The total spin of the ground state of a Heisenberg magnet on a hexagon

Site i has spin sᵢ and spin vector Sᵢ (ħ = 1). How large can the total spin of a ground state be, and how much does a larger spin cost?
  H = 2S₁·S₂ + 2S₁·S₆ + 2S₂·S₃ + S₃·S₄ + 2S₄·S₅ + 2S₅·S₆, with all spins 1/2

Bounds are rounded outwards (lower ones down, upper ones up). Percentages come from the rounded numbers as printed.

First take 3a + 4b − c, where a = (1,2)(3,4)(5,6), b = (1,6)(2,3)(4,5), c = (1,4)(2,5)(3,6) are products of singlets (↑↓ − ↓↑)/√2. Between two of them, Sᵢ·Sⱼ is −3/4 or 3/4 times the overlap if their bonds link i to j in an odd or even number of steps, and otherwise 0. So
  ⟨a|H|a⟩ = (3/4)(−2 − 1 − 2) = −15/4
  ⟨a|b⟩ = 1/4, ⟨a|H|b⟩ = (3/16)(−2 − 2 − 2 − 1 − 2 − 2) = −33/16
  ⟨a|c⟩ = −1/4, ⟨a|H|c⟩ = (−3/16)(−2 − 2 − 2 − 1 − 2 − 2) = 33/16
  ⟨b|H|b⟩ = (3/4)(−2 − 2 − 2) = −9/2
  ⟨b|c⟩ = −1/4, ⟨b|H|c⟩ = (−3/16)(−2 − 2 − 2 − 1 − 2 − 2) = 33/16
  ⟨c|H|c⟩ = (3/4)(0) = 0
and ⟨H⟩ = [9·(−15/4) + 24·(−33/16) − 6·(33/16) + 16·(−9/2) − 8·(33/16)]/[9 + 24·(1/4) − 6·(−1/4) + 16 − 8·(−1/4) + 1] = −1473/284 ≤ −5.1866.

If the spins of two groups of sites add up to p ≥ q, the scalar product of their spin vectors is at least −q(p + 1). Two groups of sites whose spins add up to p and q have, at total spin S, a scalar product of at least [S(S+1) − p(p+1) − q(q+1)]/2. When a block's field μ equals one of its allowed values of S, S(S+1)/2 − μS is least there. A multiplet of spin 1 or more has a member with Σᵢ Sᵢᶻ ≥ 1. On it, write H as the sum of the left sides in
  S₁·S₂ − (S₁ + S₂)ᶻ ≥ (2 − 2·(3/4))/2 − 1 = −3/4
  (4/3)[S₁·S₆ − (S₁ + S₆)ᶻ] ≥ (4/3)[(2 − 2·(3/4))/2 − 1] = −1
  (4/3)[S₂·S₃ − (S₂ + S₃)ᶻ] ≥ −1
  S₃·S₄ − (S₃ + S₄)ᶻ ≥ −3/4
  (4/3)[S₄·S₅ − (S₄ + S₅)ᶻ] ≥ −1
  S₅·S₆ − (S₅ + S₆)ᶻ ≥ −3/4
  (1/3)S₁·(S₂ + S₆) ≥ −(1/3)·(1/2)·2 = −1/3
  (2/3)S₂·(S₁ + S₃) ≥ −(2/3)·(1/2)·2 = −2/3
  (2/3)S₅·(S₄ + S₆) ≥ −2/3
  (1/3)S₆·(S₁ + S₅) ≥ −1/3
  (7/3)Σᵢ Sᵢᶻ ≥ 7/3
The shared terms add up: 1 + 1/3 + 2/3 = 2 for S₁·S₂; −1 − 4/3 + 7/3 = 0 for S₁ᶻ, S₂ᶻ, S₄ᶻ; 4/3 + 1/3 + 1/3 = 2 for S₁·S₆; −4/3 − 1 + 7/3 = 0 for S₆ᶻ, S₃ᶻ, S₅ᶻ; 4/3 + 2/3 = 2 for S₂·S₃, S₄·S₅; 1 + 2/3 + 1/3 = 2 for S₅·S₆. So its energy is at least −59/12 ≥ −4.9167.

Every ground state therefore has spin 0, and reaching spin 1 costs at least −59/12 + 1473/284 = 115/426 ≥ 0.2699. Numerically (uncertified) the two energies are −5.212 and −4.011, so that is 22% of the true cost.